The order of the low levels of FLi¹⁰⁺ at R = 0.3 bohr

Two electrons move in the continuum around fixed nuclei: F and Li are a distance R apart, where R = 0.3. In atomic units Ĥ = h₁ + h₂ + 1/r₁₂, with h = −∇²/2 − 9/r_F − 3/r_Li. Energies omit the nuclear repulsion, 27/0.3 = 90. The point group is C∞v, of whose rotations about the z axis only multiples of 45° are used to sort the states. Levels are numbered 1¹Σ⁺, 2¹Σ⁺, … in each sector. How much of their order can be proved?

Bounds are rounded outwards (lower ones down, upper ones up). Gaps come from the printed numbers.

The states of h below −6.2 are counted by the eigenvalues above 1 of its Birman–Schwinger kernel. Expanding that in 1300 Sturmians, with a bound on the rest, shows that eigenvalue number 15 is at most 0.875, so there are only 14: 6×σ + 3×π + δ. Gaussian orbitals |i⟩ approximate those, and 5×σ + 3×π + δ more allow for correlation. Bounds on their residuals prove h ≥ Σ eᵢ|i⟩⟨i| − 6.2(1 − P), where P projects on all 27. These are the main ones used below, with their radius about the centre of charge, their mean inverse distance from each kind of centre (which shows where they sit) and their e:

orbital | √⟨r²⟩ | ⟨1/r_F⟩ | ⟨1/r_Li⟩ | e
1σ | 0.198 | 8.97 | 3.56 | −50.708
2σ | 0.419 | 3.21 | 4.42 | −20.731
1π | 0.506 | 2.63 | 2.26 | −16.321
3σ | 0.647 | 2.49 | 1.65 | −14.756
4σ | 1.1 | 1.37 | 1.62 | −8.620
5σ | 0.90 | 1.42 | 1.48 | −8.291
2π | 0.93 | 1.35 | 1.38 | −8.093
1δ | 0.97 | 1.28 | 1.23 | −7.787
3π | 1.2 | 1.22 | 1.11 | −7.502

Without repulsion a configuration has its bare energy, the sum of its e. A state with an electron outside P is only known to lie above −50.708 − 6.2 = −56.908, a ceiling on every bound from these orbitals. Bazley's projection restores part of the repulsion: by Cauchy–Schwarz, 1/r₁₂ is at least the operator that is (Q r₁₂ Q)⁻¹ on a set Q of configurations and 0 elsewhere, so that replacement lowers every level. Here Q holds all 729 products, and the true Ĥ in the same space gives upper bounds (9.3 s). Each gap is relative to the level's distance below the one-electron ion at −50.706.

level | leading configuration (uncertified) | its bare energy | lower | upper | gap
1¹Σ⁺ | (1σ)² over 99% | −50.708 − 50.708 = −101.416 | −96.309 | −95.922 | 0.86%
1³Σ⁺ | 1σ 2σ over 99% | −50.708 − 20.731 = −71.439 | −69.006 | −68.970 | 0.20%
2¹Σ⁺ | 1σ 2σ 99% | −50.708 − 20.731 = −71.439 | −68.432 | −68.253 | 1.0%
1³Π | 1σ 1π over 99% | −50.708 − 16.321 = −67.029 | −64.790 | −64.761 | 0.21%
1¹Π | 1σ 1π 99% | −50.708 − 16.321 = −67.029 | −64.500 | −64.405 | 0.69%
2³Σ⁺ | 1σ 3σ over 99% | −50.708 − 14.756 = −65.464 | −63.597 | −63.578 | 0.15%
3¹Σ⁺ | 1σ 3σ 98% | −50.708 − 14.756 = −65.464 | −63.305 | −63.221 | 0.67%
3³Σ⁺ | 1σ 4σ 98% | −50.708 − 8.620 = −59.328 | −58.164 | −58.116 | 0.65%
4¹Σ⁺ | 1σ 4σ 99% | −50.708 − 8.620 = −59.328 | −58.069 | −57.969 | 1.4%
4³Σ⁺ | 1σ 5σ 98% | −50.708 − 8.291 = −58.999 | −57.706 | −57.620 | 1.2%
5¹Σ⁺ | 1σ 5σ over 99% | −50.708 − 8.291 = −58.999 | −57.687 | −57.590 | 1.4%
2³Π | 1σ 2π over 99% | −50.708 − 8.093 = −58.801 | −57.556 | −57.479 | 1.1%
2¹Π | 1σ 2π over 99% | −50.708 − 8.093 = −58.801 | −57.543 | −57.458 | 1.3%
1³Δ | 1σ 1δ over 99% | −50.708 − 7.787 = −58.495 | −57.307 | −57.233 | 1.1%
1¹Δ | 1σ 1δ over 99% | −50.708 − 7.787 = −58.495 | −57.301 | −57.225 | 1.2%
3³Π | 1σ 3π 99% | −50.708 − 7.502 = −58.210 | −57.118 | −57.078 | 0.63%
3¹Π | 1σ 3π 98% | −50.708 − 7.502 = −58.210 | −57.048 | −56.976 | 1.1%

The same calculation puts every other level at −56.908 or above, so exactly 5·1 + 4·2 + 4·3 + 4·6 = 49 states lie lower, counting each level's spin and spatial degeneracy. The proved order is 1¹Σ⁺ < 1³Σ⁺ < 2¹Σ⁺ < 1³Π < 1¹Π < 2³Σ⁺ < 3¹Σ⁺ < 3³Σ⁺ < 4¹Σ⁺ < {4³Σ⁺, 5¹Σ⁺} < {2³Π, 2¹Π} < {1³Δ, 1¹Δ} < 3³Π < 3¹Π, with overlapping enclosures in braces.

Separate Temple–Lehmann bounds with correlated Gaussians narrow 1¹Σ⁺ to [−95.932312, −95.932250], 1³Σ⁺ to [−68.975792, −68.974933], 2¹Σ⁺ to [−68.26738, −68.26663], 1³Π to [−64.76519, −64.76392] and 3¹Σ⁺ to [−63.2280, −63.2268].

Where one configuration makes up at least half of both a triplet and a singlet of the same symmetry, the best of these enclosures test Hund's rule. The means are those of the pure configuration in each spin:

configuration | levels | ⟨r₁₂⟩ | ⟨1/r₁₂⟩ | singlet − triplet | lower level
1σ 2σ | 1³Σ⁺, 2¹Σ⁺ | 0.470, 0.419 | 2.50, 3.29 | [0.707553, 0.709162] | triplet
1σ 1π | 1³Π, 1¹Π | 0.516, 0.479 | 2.32, 2.75 | [0.26392, 0.36019] | triplet
1σ 3σ | 2³Σ⁺, 3¹Σ⁺ | 0.615, 0.601 | 1.92, 2.34 | [0.3500, 0.3702] | triplet
1σ 4σ | 3³Σ⁺, 4¹Σ⁺ | 1.02, 1.01 | 1.22, 1.35 | [0.047, 0.195] | triplet
1σ 5σ | 4³Σ⁺, 5¹Σ⁺ | 0.865, 0.863 | 1.39, 1.43 | [−0.067, 0.116] | undecided
1σ 2π | 2³Π, 2¹Π | 0.891, 0.890 | 1.33, 1.36 | [−0.064, 0.098] | undecided
1σ 1δ | 1³Δ, 1¹Δ | 0.922, 0.922 | 1.27, 1.28 | [−0.068, 0.082] | undecided
1σ 3π | 3³Π, 3¹Π | 1.12, 1.12 | 1.14, 1.25 | [0.030, 0.142] | triplet